A sum of squares for the XYZ model on a star with five arms

Each site has a spin ½ with Pauli matrices X, Y, Z, and a string is a product of these. Enclose the lowest eigenvalue E₀ of
  (a) H = X₁X₂ + X₁X₃ + X₁X₄ + X₁X₅ + X₁X₆ + Y₁Y₂ + Y₁Y₃ + Y₁Y₄ + Y₁Y₅ + Y₁Y₆ + 2Z₁Z₂ + 2Z₁Z₃ + 2Z₁Z₄ + 2Z₁Z₅ + 2Z₁Z₆
  (b) H = 2X₁X₂ + 2X₁X₃ + 2X₁X₄ + 2X₁X₅ + 2X₁X₆ − 2Y₁Y₂ − 2Y₁Y₃ − 2Y₁Y₄ − 2Y₁Y₅ − 2Y₁Y₆ + Z₁Z₂ + Z₁Z₃ + Z₁Z₄ + Z₁Z₅ + Z₁Z₆

Bounds are rounded outwards (lower ones down, upper ones up). Unless stated otherwise, percentages come from the rounded numbers as printed.

(a) Giving each term its own lowest eigenvalue, E₀ ≥ −20. The aim is to write the energy as a constant plus squares A†A, whose means cannot be negative. H is unchanged by the site permutations (2 3 4 5 6) and (2 3). Average the ground state over the group that these generate, and write ≃ between operators that then have equal means. Then H ≃ 5X₁X₂ + 5Y₁Y₂ + 10Z₁Z₂. In A†A, two strings with real coefficients leave a cross term only if they commute, and a relative factor i reverses that. Take
  A₁ = 8 + 3X₁X₂ + X₁X₅ + 2Y₁Y₂ + Y₁Y₄ + Y₁Y₅ + 2Z₁Z₅ + 5Z₁Z₆ + 3iX₁Y₂Z₃ − iX₁Z₂Y₃ − iX₁Y₃Z₄ − iX₁Z₂Y₄
    A₁†A₁ = 121 + 48X₁X₂ + 12X₁X₅ + 32Y₁Y₂ + 16Y₁Y₄ + 12Y₁Y₅ + 30Z₁Z₅ + 80Z₁Z₆ + 6X₂X₅ − 14Z₁Z₂ − 18Z₂Z₃ − 6Y₂Y₃ − 2Y₂Y₄ + 4Y₂Y₅ + 12Z₁Z₃ − 4Z₁Y₂Y₃Z₄ + 2Y₄Y₅ + 6Z₁Y₂Z₃Y₄ − 2Z₁Z₂Y₃Y₄ + 6Z₁Y₂Z₃Y₅ − 2Z₁Z₂Y₃Y₅ − 2Z₁Y₃Z₄Y₅ − 2Z₁Z₂Y₄Y₅ + 20Z₅Z₆ − 12Y₁Y₂Z₃Z₅ + 4Y₁Z₂Y₃Z₅ + 4Y₁Y₃Z₄Z₅ + 4Y₁Z₂Y₄Z₅ − 30Y₁Y₂Z₃Z₆ + 10Y₁Z₂Y₃Z₆ + 10Y₁Y₃Z₄Z₆ + 10Y₁Z₂Y₄Z₆ − 6X₂X₃ + 2Z₂Z₄ + 2Y₃Y₄ ≃ 121 + 60X₁X₂ + 60Y₁Y₂ + 108Z₁Z₂ + 4Z₂Z₃
Let W = A₁†A₁, and compare it with the energy term by term:
operator | coefficient in W | in 12H
X₁X₂ | 60 | 60
Y₁Y₂ | 60 | 60
Z₁Z₂ | 108 | 120
Z₂Z₃ | 4 | 0
1 | 121 | 0
So 12H ≃ W − 121 + 12Z₁Z₂ − 4Z₂Z₃. As ⟨W⟩ ≥ 0 and no string's mean exceeds 1 in size, E₀ ≥ (−121 − 12 − 4)/12 = −137/12 ≥ −11.4167.

For an upper bound, start from the uniform mixture with Z₁Z₂ = Z₁Z₃ = Z₁Z₄ = Z₁Z₅ = Z₁Z₆ = −1. With c = cos θ and s = sin θ, U = exp(iθG/2) has U†PU = cP + i·sPG if P anticommutes with G. Apply U in turn for
  G = Y₁X₄Z₆, c₁ = 24/25, s₁ = −7/25
  G = Y₁X₂Z₅, c₂ = 24/25, s₂ = −7/25
  G = Y₁Z₃X₆, c₃ = 24/25, s₃ = −7/25
  G = Y₁X₃Z₅, c₄ = 40/41, s₄ = −9/41
Only products of the fixed strings have nonzero means in the starting state, so ⟨X₁X₂⟩ = c₁s₂c₃c₄ = −32256/128125, ⟨X₁X₃⟩ = c₁c₂c₃s₄ = −124416/640625, ⟨X₁X₄⟩ = s₁c₂c₃c₄ = −32256/128125, ⟨X₁X₅⟩ = ⟨Y₁Y₅⟩ = 0, ⟨X₁X₆⟩ = c₁c₂s₃c₄ = −32256/128125, ⟨Y₁Y₂⟩ = s₂ = −7/25, ⟨Y₁Y₃⟩ = s₄ = −9/41, ⟨Y₁Y₄⟩ = s₁ = −7/25, ⟨Y₁Y₆⟩ = s₃ = −7/25, ⟨Z₁Z₂⟩ = −c₁c₃c₄ = −4608/5125, ⟨Z₁Z₃⟩ = −c₁c₂c₃ = −13824/15625, ⟨Z₁Z₄⟩ = −c₂c₃c₄ = −4608/5125, ⟨Z₁Z₅⟩ = −c₁c₂c₃c₄ = −110592/128125, ⟨Z₁Z₆⟩ = −c₁c₂c₄ = −4608/5125. This gives ⟨H⟩ = −32256/128125 − 124416/640625 − 32256/128125 − 32256/128125 − 7/25 − 9/41 − 7/25 − 7/25 + 2·(−4608/5125) + 2·(−13824/15625) + 2·(−4608/5125) + 2·(−110592/128125) + 2·(−4608/5125) ≤ −10.8995.

Hence −11.4167 ≤ E₀ ≤ −10.8995, a gap of 4.7% of the trial energy's depth below the spectrum's mean (at 0). Numerically (uncertified) E₀ ≈ −11.1652, so the upper bound has 51% of the slack.

(b) Term by term, E₀ ≥ −25. Average as before. Then H ≃ 10X₁X₂ − 10Y₁Y₂ + 5Z₁Z₂. Take
  A₁ = 1 − 3Z₁Z₄ − Z₁Z₅ − Z₁Z₆ − 2iZ₁Y₃X₄ + 2iZ₁X₂Y₄
    A₁†A₁ = 20 − 6Z₁Z₄ − 2Z₁Z₅ − 2Z₁Z₆ + 6Z₄Z₅ + 6Z₄Z₆ − 12Y₃Y₄ − 12X₂X₄ + 2Z₅Z₆ ≃ 20 − 10Z₁Z₂ + 14Z₂Z₃ − 12Y₂Y₃ − 12X₂X₃
  A₂ = 8Y₁ − Y₂ − 6Y₄ − iZ₁X₂ − iX₁Z₃ − 6iZ₁X₄ + 4iX₁Z₄ − iX₁Z₅ − iX₁Z₆
    A₂†A₂ = 157 − 16Y₁Y₂ − 144Y₁Y₄ + 16X₁X₂ − 16Z₁Z₃ + 144X₁X₄ + 136Z₁Z₄ − 16Z₁Z₅ − 16Z₁Z₆ + 12Y₂Y₄ + 2Z₁Z₂ + 12X₂X₄ − 8Z₃Z₄ + 2Z₃Z₅ + 2Z₃Z₆ − 8Z₄Z₅ − 8Z₄Z₆ + 2Z₅Z₆ ≃ 157 − 160Y₁Y₂ + 160X₁X₂ + 90Z₁Z₂ + 12Y₂Y₃ + 12X₂X₃ − 18Z₂Z₃
Let W = A₁†A₁ + A₂†A₂:
operator | in W | in 16H
X₁X₂ | 160 | 160
Y₁Y₂ | −160 | −160
Z₁Z₂ | −10 + 90 = 80 | 80
Z₂Z₃ | 14 − 18 = −4 | 0
Y₂Y₃ | −12 + 12 = 0 | 0
X₂X₃ | −12 + 12 = 0 | 0
1 | 20 + 157 = 177 | 0
So 16H ≃ W − 177 + 4Z₂Z₃. Thus E₀ ≥ (−177 − 4)/16 = −181/16 = −11.3125.

For an upper bound, take these blocks side by side (unnormalized, with Z = 1 on ↑):
  4|↑↑↑⟩ + 4|↑↑↓⟩ + 4|↑↓↑⟩ + 3|↑↓↓⟩ − 3|↓↑↑⟩ − 4|↓↑↓⟩ − 4|↓↓↑⟩ − 4|↓↓↓⟩ on sites 1, 3 and 4, with ⟨X₁⟩ = ⟨X₁X₃⟩ = ⟨X₁X₄⟩ = −56/57, ⟨Y₁⟩ = ⟨Z₁⟩ = 0, ⟨Y₁Y₃⟩ = ⟨Y₁Y₄⟩ = 8/57, ⟨Z₁Z₃⟩ = ⟨Z₁Z₄⟩ = 7/57
  |↑⟩ + |↓⟩ on site 2, with ⟨X₂⟩ = 1, ⟨Y₂⟩ = ⟨Z₂⟩ = 0
  |↑⟩ + |↓⟩ on site 5, with ⟨X₅⟩ = 1, ⟨Y₅⟩ = ⟨Z₅⟩ = 0
  |↑⟩ + |↓⟩ on site 6, with ⟨X₆⟩ = 1, ⟨Y₆⟩ = ⟨Z₆⟩ = 0
A term's mean is the product of its parts' means in the blocks. This gives ⟨H⟩ = 2·(−56/57) + 2·(−56/57) + 2·(−56/57) + 2·(−56/57) + 2·(−56/57) − 2·(8/57) − 2·(8/57) + 7/57 + 7/57 = −578/57 ≤ −10.1403.

Hence −11.3125 ≤ E₀ ≤ −10.1403, a gap of 12% of the trial energy's depth below the spectrum's mean (at 0). Numerically E₀ ≈ −11.0000, so the upper bound has 73% of the slack. Of the unrounded lower bound's slack in the ground state, in shares rounded to add up, the squares in turn hold 16%, 20%, and the leftover terms 64%.